Slowest relaxation of exchange of quanta between equally spaced levels

N particles react by
A + C ⇌ 2B, k = 6 forward, 2 back
A + D ⇌ B + C, k = 18 forward, 4 back
B + D ⇌ 2C, k = 3 forward, 2 back
at rates k·nn′/N, or k·n(n − 1)/N for like reactants. Bound the master equation's least nonzero decay rate Δ, over all compositions, as N → ∞.

All bounds are rounded outwards (lower ones down, upper ones up).

Write dp/dt = −Hp/N. Detailed balance holds at A:B:C:D = 1:3:3:2, so H is similar to a sum of positive terms hᵢⱼ, one for each pair of particles. It conserves n(B) + 2n(C) + 3n(D). Two particles: H = [[6,−4], [−6,4]] on AC,BB; H = [[18,−4], [−18,4]] on AD,BC; H = [[3,−4], [−3,4]] on BD,CC; and H = 0 on any other pair. So a pair term has norm 22.

Upper bounds. The fractions obey a′ = −6ac − 18ad + 2b² + 4bc, b′ = 12ac + 18ad − 4b² − 4bc − 3bd + 2c², c′ = −6ac + 18ad + 2b² − 4bc + 6bd − 4c², d′ = −18ad + 4bc − 3bd + 2c². Near an equilibrium, linear observables are eigenfunctions up to an error of order 1/√N, so each nonzero eigenvalue x of the linearized dynamics is at least Δ. Among the species present, its matrix is minus the Jacobian. For absent species it is instead minus the rate matrix of one such particle in that background, which counts as lost when a reaction leaves two of them. A search for equilibria with low x gave these examples. By composition A:B:C:D,
1:0:0:0 has [[0,0,0,0], [0,0,0,0], [0,0,6,0], [0,0,0,18]], x²(x − 6)(x − 18) = 0, so Δ ≤ 6.
0:0:0:1 has [[18,0,0,0], [0,3,0,0], [0,0,0,0], [0,0,0,0]], x²(x − 3)(x − 18) = 0, so Δ ≤ 3.
1:18:108:432 has [[8424,−504,−66,18], [−9072,1872,−372,36], [−7128,−2232,942,−126], [7776,864,−504,72]]/559, x²(312481x² − 6322290x + 20170080) = 0, so Δ ≤ 3.969.
1:3:3:2 has [[18,−8,−2,6], [−24,14,−4,−3], [−6,−4,14,−12], [12,−2,−8,9]]/3, x²(3x² − 55x + 240) = 0, so Δ ≤ (55 − √145)/6 ≤ 7.160.
1:6:12:16 has [[360,−72,−18,18], [−432,144,−36,0], [−216,−72,126,−54], [288,0,−72,36]]/35, x²(1225x² − 23310x + 91368) = 0, so Δ ≤ 5.523.

Lower bounds. H² sums products of pair terms that coincide (≥ 0), share one particle (T) or are disjoint (R ≥ 0). If T + tR ≥ κH for n particles and some fixed t, averaging over the n-subsets of N particles gives T + tR(n − 3)/(N − 3) ≥ κH(N − 2)/(n − 2). For large N the left side is at most H², so Δ ≥ κ/(n − 2). For n = 3, κ is the least generalized eigenvalue away from the zero mode. On the classes of connected states on which H acts:
AAC,ABB: H = [[12,−4], [−12,4]], T = [[72,−24], [−72,24]], κ = 6
AAD,ABC,BBB: H = [[36,−4,0], [−36,10,−12], [0,−6,12]], T = [[648,−96,48], [−864,168,−144], [216,−72,96]], (κ − 6)(κ − 20) = 0, κ = 6
ABD,ACC,BBC: H = [[21,−4,−8], [−3,16,−4], [−18,−12,12]], T = [[180,−24,−72], [−18,168,−48], [−162,−144,120]], 3κ² − 58κ + 276 = 0, κ = (29 − √13)/3
ACD,BBD,BCC: H = [[24,−4,−8], [−6,10,−4], [−18,−6,12]], T = [[288,−48,−96], [−72,66,−12], [−216,−18,108]], (κ − 6)(κ − 12) = 0, κ = 6
ADD,BCD,CCC: H = [[36,−4,0], [−36,7,−12], [0,−3,12]], T = [[648,−84,48], [−756,120,−144], [108,−36,96]], κ² − 26κ + 132 = 0, κ = 13 − √37
BDD,CCD: H = [[6,−4], [−6,4]], T = [[18,−12], [−18,12]], κ = 3
So Δ ≥ 3.

Lower bounds on Δ as n grows. Knabe's version uses only the n-particle gap ε and the pair term's norm, and the other columns are κ/(n − 2):
n | largest matrix | gap ε of H ≥ | Knabe (ε − 22)/(n − 2) | t = 0 | t = 1 | t = 100 | seconds
3 | 3 | 10 | none | 3 | 3 | 3 | 0.05
4 | 5 | 13 | none | 3 | 3 | 3 | 0.07
5 | 6 | 16 | none | 3 | 3 | 3 | 0.09
7 | 10 | 22 | none | 3 | 3 | 3 | 0.1
10 | 18 | 31 | 9/8 | 3 | 3 | 3 | 0.2
15 | 36 | 46 | 24/13 | 3 | 3 | 3 | 0.7
25 | 91 | 76 | 54/23 | 3 | 3 | 3 | 7

So Δ = 3 exactly. A worst state (uncertified) at n = 25, t = 100 has mean composition ≈0:4:<1:96%, against 0:0:0:100% for the best equilibrium above.